A lower bound worked in full for H₂SiB, (3e, 4o)

The model geometry is Cs, with these bond lengths in Å: B–Si 1.96; each Si–H 1.51. Angles: H1–Si–H2 108°, H1–Si–B 106°. H is the Coulomb Hamiltonian of 3 electrons in the 4 natural orbitals of a ²A′ CASSCF/cc-pVDZ solution, with 9 inner orbitals (7 a′, 2 a″) kept full.

Orbitals (Cs labels; main atomic weights):
1 (a′): mixed; Si 3p 35%, B 2s 28%, B 2p 26%
2 (a′): mixed; B 2p 63%, Si 3p 19%
3 (a′): π*(B–Si); B 2p 62%, Si 3p 27%
4 (a″): B 2p

With E_pq = Σ_σ a†_pσ a_qσ, and leaving out the constant energy of the nuclei and inner orbitals, H = Σ h_pq E_pq + ½ Σ (pq|rs)(E_pq E_rs − δ_qr E_ps). The integrals below, rounded to whole millihartrees (mEh), define this finite model, whose lower bounds say nothing about the continuum. Those not related to them by permutation symmetry are zero.
h₁₁ = −958, h₂₂ = −941, h₃₃ = −798, h₄₄ = −863, h₁₂ = −65, h₁₃ = 86, h₂₃ = −36
(11|11) = 338, (22|22) = 403, (33|33) = 356, (44|44) = 489, (11|22) = 321, (11|33) = 336, (11|44) = 342, (22|33) = 330, (22|44) = 393, (33|44) = 342
(12|12) = 60, (13|13) = 101, (14|14) = 46, (23|23) = 42, (24|24) = 37, (34|34) = 17
(11|12) = 14, (11|13) = −33, (11|23) = −3, (12|13) = −42, (12|22) = 60, (12|23) = 26, (12|33) = 7, (12|44) = 76, (13|22) = −43, (13|23) = −29, (13|33) = −33, (13|44) = −94, (14|24) = 31, (14|34) = −16, (22|23) = 46, (23|33) = 8, (23|44) = 46

Enclose its lowest doublet energy E by a trial state and a certificate short enough to check.

Energy bounds are rounded outwards (lower ones down, upper ones up), and floors on eigenvalues and the certificate's constant are rounded down. Gaps come from the printed energies.

The determinant Φ with occupations |2100⟩ has E₀ = 2h₁₁ + h₂₂ + (11|11) + 2(11|22) − (12|12) = −1937. These orthogonal functions have its spin:
E₃₁²Φ/2, with coupling to Φ (13|13) = 101, lies −2h₁₁ + 2h₃₃ − (11|11) + (33|33) − 2(11|22) + 2(22|33) + (12|12) − (23|23) = 374 above it
E₂₁E₃₁Φ, with coupling to Φ (12|13) = −42, lies −2h₁₁ + h₂₂ + h₃₃ − (11|11) + (22|22) − 2(11|22) + 2(22|33) + (12|12) − (23|23) = 278 above it
E₃₁E₃₂Φ, with coupling to Φ (13|23) = −29
E₄₁²Φ/2, with coupling to Φ (14|14) = 46
E₄₁E₄₂Φ, with coupling to Φ (14|24) = 31
On Φ and these, H − E₀ has the lower triangle [0; 101, 374; −42, 18, 278; −29, 22, −26, 310; 46, 17, 0, 0, 508; 31, 0, 0, 17, −56, 380]. The coefficients 1, −0.25, 0.15, 0.11, −0.08, −0.09 give E ≤ −1937 − 46.5908/1.1116 ≤ −1978.91. Full CI, which is numerically exact, gives E ≤ −1983.933, so the correlation energy E₀ − E is 46.933 mEh.

On 3 electrons, H is a sum over pairs of K = (h + h′)/2 + v, where h and h′ act on the pair's two electrons and v is their repulsion. A doublet has on average 1.5 singlet and 1.5 triplet pairs. Each costs at least K's lowest eigenvalue for its spin (the D condition). The normalized pair 11 has 2×(−958)/2 + 338 = −620.0, and 12 has (−958 − 941)/2 + 321 ± 60. Here are K's blocks, as rounded lower triangles, each with a floor on its eigenvalues that was proved by exact elimination.
Singlet 11, 12, 13, 22, 23, 33, 44: [−620.0; −26.2, −568.5; 14.1, −63.0, −441.0; 60.0, 38.9, 36.8, −538.0; −59.4, 26.0, −54.5, 39.6, −497.5; 101.0, −41.0, 14.1, 42.0, −14.1, −442.0; 46.0, 43.8, −22.6, 37.0, 0, 17.0, −374.0] ≥ −704.6
Singlet 14, 24, 34: [−522.5; 74.5, −472.0; −67.0, 28.0, −471.5] ≥ −612.0
Triplet 12, 13, 23: [−688.5; 21.0, −643.0; 26.0, 3.5, −581.5] ≥ −701.2
Triplet 14, 24, 34: [−614.5; 12.5, −546.0; −35.0, 28.0, −505.5] ≥ −629.8
So E ≥ −1.5×704.6 − 1.5×701.2 = −2108.7, a gap of 266% of the correlation energy.

Holes give the Q condition. The full shell has the Fock elements F₁₁ = −958 + 338 + 2×321 − 60 + 2×336 − 101 + 2×342 − 46 = 1171, F₂₂ = −941 + 403 + 2×321 − 60 + 2×330 − 42 + 2×393 − 37 = 1411, F₃₃ = −798 + 356 + 2×336 − 101 + 2×330 − 42 + 2×342 − 17 = 1414, F₄₄ = −863 + 489 + 2×342 − 46 + 2×393 − 37 + 2×342 − 17 = 1680, F₁₂ = 173, F₁₃ = −264 and F₂₃ = 146, and the energy tr(h + F) = 2116. Its 5 holes have −F for h and the same repulsion, and form 4 singlet and 6 triplet pairs.
Singlet 11, 12, 13, 22, 23, 33, 44: [−247.5; −41.4, −264.5; 46.7, −81.5, −209.3; 60.0, 23.7, 36.8, −302.5; −59.4, 49.0, −65.3, 13.4, −334.3; 101.0, −41.0, 46.7, 42.0, −40.3, −351.0; 46.0, 43.8, −22.6, 37.0, 0, 17.0, −351.0] ≥ −416.0
Singlet 14, 24, 34: [−324.8; 63.8, −342.8; −44.0, 9.5, −414.5] ≥ −445.9
Triplet 12, 13, 23: [−384.5; 2.5, −411.3; 3.0, −7.3, −418.3] ≥ −423.3
Triplet 14, 24, 34: [−416.8; 1.8, −416.8; −12.0, 9.5, −448.5] ≥ −455.0
So E ≥ 2116 − 4×445.9 − 6×455.0 = −2397.6, a gap of 881%.

Subtracting squares first does better. Let γ_pq = ⟨E_pq⟩ and Γ_pq,rs = Σ_στ ⟨a†_pσ a†_qτ a_sτ a_rσ⟩ = Γ_qp,sr = Γ_rs,pq in a real state, so that ⟨H⟩ = Σ h_pq γ_pq + ½ Σ (pr|qs) Γ_pq,rs. ‖B‖² is ⟨B†B⟩ summed over any spin components, P†_pq = a†_p↑a†_q↓ + a†_q↑a†_p↓ (one term if p = q), and σ_pq = a†_p σ a_q with Pauli's matrices.
s₁ = ‖P†₁₃ − 0.62P†₁₂ + 0.26P†₁₁ + 0.14P†₃₃‖² = 2.856 − 1.452γ₁₁ − 0.3844γ₂₂ − 1.0196γ₃₃ + 0.3224γ₁₂ − 0.8γ₁₃ + 1.24γ₂₃ + 0.0338Γ₁₁,₁₁ + 0.3844Γ₁₂,₁₂ + 0.3844Γ₁₂,₂₁ + Γ₁₃,₁₃ + Γ₁₃,₃₁ + 0.0098Γ₃₃,₃₃ − 0.3224Γ₁₁,₁₂ + 0.52Γ₁₁,₁₃ + 0.0364Γ₁₁,₃₃ − 1.24Γ₁₂,₁₃ − 1.24Γ₁₂,₃₁ − 0.1736Γ₁₂,₃₃ + 0.28Γ₁₃,₃₃
s₂ = ‖P†₁₁ + 0.53P†₂₂ + 0.27P†₃₃ − 0.14P†₂₃‖² = 1.393 − γ₁₁ − 0.3005γ₂₂ − 0.0925γ₃₃ + 0.224γ₂₃ + 0.5Γ₁₁,₁₁ + 0.14045Γ₂₂,₂₂ + 0.0196Γ₂₃,₂₃ + 0.0196Γ₂₃,₃₂ + 0.03645Γ₃₃,₃₃ + 0.53Γ₁₁,₂₂ − 0.28Γ₁₁,₂₃ + 0.27Γ₁₁,₃₃ − 0.1484Γ₂₂,₂₃ + 0.1431Γ₂₂,₃₃ − 0.0756Γ₂₃,₃₃
s₃ = ‖P†₁₁ − 0.92P†₁₂ − 0.37P†₂₃ + 0.34P†₃₃‖² = 3.0822 − 1.8464γ₁₁ − 0.9833γ₂₂ − 0.2525γ₃₃ + 1.84γ₁₂ − 0.6808γ₁₃ + 0.2516γ₂₃ + 0.5Γ₁₁,₁₁ + 0.8464Γ₁₂,₁₂ + 0.8464Γ₁₂,₂₁ + 0.1369Γ₂₃,₂₃ + 0.1369Γ₂₃,₃₂ + 0.0578Γ₃₃,₃₃ − 1.84Γ₁₁,₁₂ − 0.74Γ₁₁,₂₃ + 0.34Γ₁₁,₃₃ + 0.6808Γ₁₂,₂₃ + 0.6808Γ₁₂,₃₂ − 0.6256Γ₁₂,₃₃ − 0.2516Γ₂₃,₃₃
s₄ = ‖σ₁₃ − 0.44σ₁₁ − 0.29σ₃₁ + 0.1σ₂₁‖² = 0.8631γ₁₁ + 3γ₃₃ − 2.64γ₁₃ − 0.5808Γ₁₁,₁₁ − 0.02Γ₁₂,₁₂ − 0.01Γ₁₂,₂₁ − 2.1682Γ₁₃,₁₃ − 1.0841Γ₁₃,₃₁ + 0.264Γ₁₁,₁₂ + 1.8744Γ₁₁,₁₃ − 0.6Γ₁₁,₂₃ + 1.74Γ₁₁,₃₃ + 0.116Γ₁₂,₁₃ + 0.058Γ₁₂,₃₁
s₅ = ‖σ₄₄ − 0.11σ₁₁‖² = 0.0363γ₁₁ + 3γ₄₄ − 0.0363Γ₁₁,₁₁ + 0.22Γ₁₄,₁₄ + 0.44Γ₁₄,₄₁ − 3Γ₄₄,₄₄

In ⟨H⟩ − 44s₁ − 87.6s₂ − 37.9s₃ − 16.1s₄ − 19.4s₅, these coefficients change:
constant: −2.856×44 − 1.393×87.6 − 3.0822×37.9 ≥ −364.51
γ₁₁: −958 + 1.452×44 + 87.6 + 1.8464×37.9 − 0.8631×16.1 − 0.0363×19.4 ≈ −751.13
γ₂₂: −941 + 0.3844×44 + 0.3005×87.6 + 0.9833×37.9 ≈ −860.5
γ₃₃: −798 + 1.0196×44 + 0.0925×87.6 + 0.2525×37.9 − 3×16.1 ≈ −783.76
γ₄₄: −863 − 3×19.4 = −921.2
γ₁₂: −130 − 0.3224×44 − 1.84×37.9 ≈ −213.92
γ₁₃: 172 + 0.8×44 + 0.6808×37.9 + 2.64×16.1 ≈ 275.51
γ₂₃: −72 − 1.24×44 − 0.224×87.6 − 0.2516×37.9 ≈ −155.72
Γ₁₁,₁₁: 169 − 0.0338×44 − 0.5×87.6 − 0.5×37.9 + 0.5808×16.1 + 0.0363×19.4 ≈ 114.82
Γ₁₂,₁₂: 321 − 0.3844×44 − 0.8464×37.9 + 0.02×16.1 ≈ 272.33
Γ₁₂,₂₁: 60 − 0.3844×44 − 0.8464×37.9 + 0.01×16.1 ≈ 11.17
Γ₁₃,₁₃: 336 − 44 + 2.1682×16.1 ≈ 326.91
Γ₁₃,₃₁: 101 − 44 + 1.0841×16.1 ≈ 74.45
Γ₁₄,₁₄: 342 − 0.22×19.4 ≈ 337.73
Γ₁₄,₄₁: 46 − 0.44×19.4 ≈ 37.46
Γ₂₂,₂₂: 201.5 − 0.14045×87.6 ≈ 189.2
Γ₂₃,₂₃: 330 − 0.0196×87.6 − 0.1369×37.9 ≈ 323.09
Γ₂₃,₃₂: 42 − 0.0196×87.6 − 0.1369×37.9 ≈ 35.09
Γ₃₃,₃₃: 178 − 0.0098×44 − 0.03645×87.6 − 0.0578×37.9 ≈ 172.19
Γ₄₄,₄₄: 244.5 + 3×19.4 = 302.7
Γ₁₁,₁₂: 28 + 0.3224×44 + 1.84×37.9 − 0.264×16.1 ≈ 107.67
Γ₁₁,₁₃: −66 − 0.52×44 − 1.8744×16.1 ≈ −119.06
Γ₁₁,₂₂: 60 − 0.53×87.6 ≈ 13.57
Γ₁₁,₂₃: −84 + 0.28×87.6 + 0.74×37.9 + 0.6×16.1 ≈ −21.77
Γ₁₁,₃₃: 101 − 0.0364×44 − 0.27×87.6 − 0.34×37.9 − 1.74×16.1 ≈ 34.85
Γ₁₂,₁₃: −6 + 1.24×44 − 0.116×16.1 ≈ 46.69
Γ₁₂,₂₃: 52 − 0.6808×37.9 ≈ 26.2
Γ₁₂,₃₁: −84 + 1.24×44 − 0.058×16.1 ≈ −30.37
Γ₁₂,₃₂: −86 − 0.6808×37.9 ≈ −111.8
Γ₁₂,₃₃: −58 + 0.1736×44 + 0.6256×37.9 ≈ −26.65
Γ₁₃,₃₃: −66 − 0.28×44 = −78.32
Γ₂₂,₂₃: 92 + 0.1484×87.6 ≈ 105
Γ₂₂,₃₃: 42 − 0.1431×87.6 ≈ 29.46
Γ₂₃,₃₃: 16 + 0.0756×87.6 + 0.2516×37.9 ≈ 32.16
Sharing each, unrounded, among its equal moments gives new integrals, and a new K.
Singlet 11, 12, 13, 22, 23, 33, 44: [−521.50; 0.50, −522.32; 13.22, −30.77, −366.09; 13.57, 9.22, 36.77, −482.10; −15.39, 26.07, −75.48, 19.19, −463.94; 34.85, −18.85, 42.03, 29.46, −32.32, −439.39; 46.00, 43.84, −22.63, 37.00, 0, 17.00, −315.80] ≥ −541.15
Singlet 14, 24, 34: [−460.97; 53.52, −460.85; −41.12, 7.07, −493.48] ≥ −541.21
Triplet 12, 13, 23: [−544.65; −0.40, −515.00; 0.12, −17.48, −534.13] ≥ −544.71
Triplet 14, 24, 34: [−535.90; −8.48, −534.85; −9.12, 7.07, −527.48] ≥ −544.23
So E ≥ −364.51 − 1.5×541.21 − 1.5×544.71 = −1993.39, a gap of 20%, and with the short trial state −1993.39 ≤ E ≤ −1978.91.

What each square buys, with the weights optimized afresh each time:
square | E ≥ with those up to it | E ≥ with all but it
s₁ | −2059.7 | −2030.9
s₂ | −2023.6 | −2031.6
s₃ | −2004.5 | −2017.0
s₄ | −1998.0 | −2003.2
s₅ | −1993.3 | −1998.0

A semidefinite program over all squares of aa, a†a† and a†a (DQG) certifies −1987.06 (a gap of 6.7%, in 0.02 s). Adding T1 and T2′, the sums of two squares of cubic operators whose three-electron terms cancel, gives −1983.934 (exact but for rounding).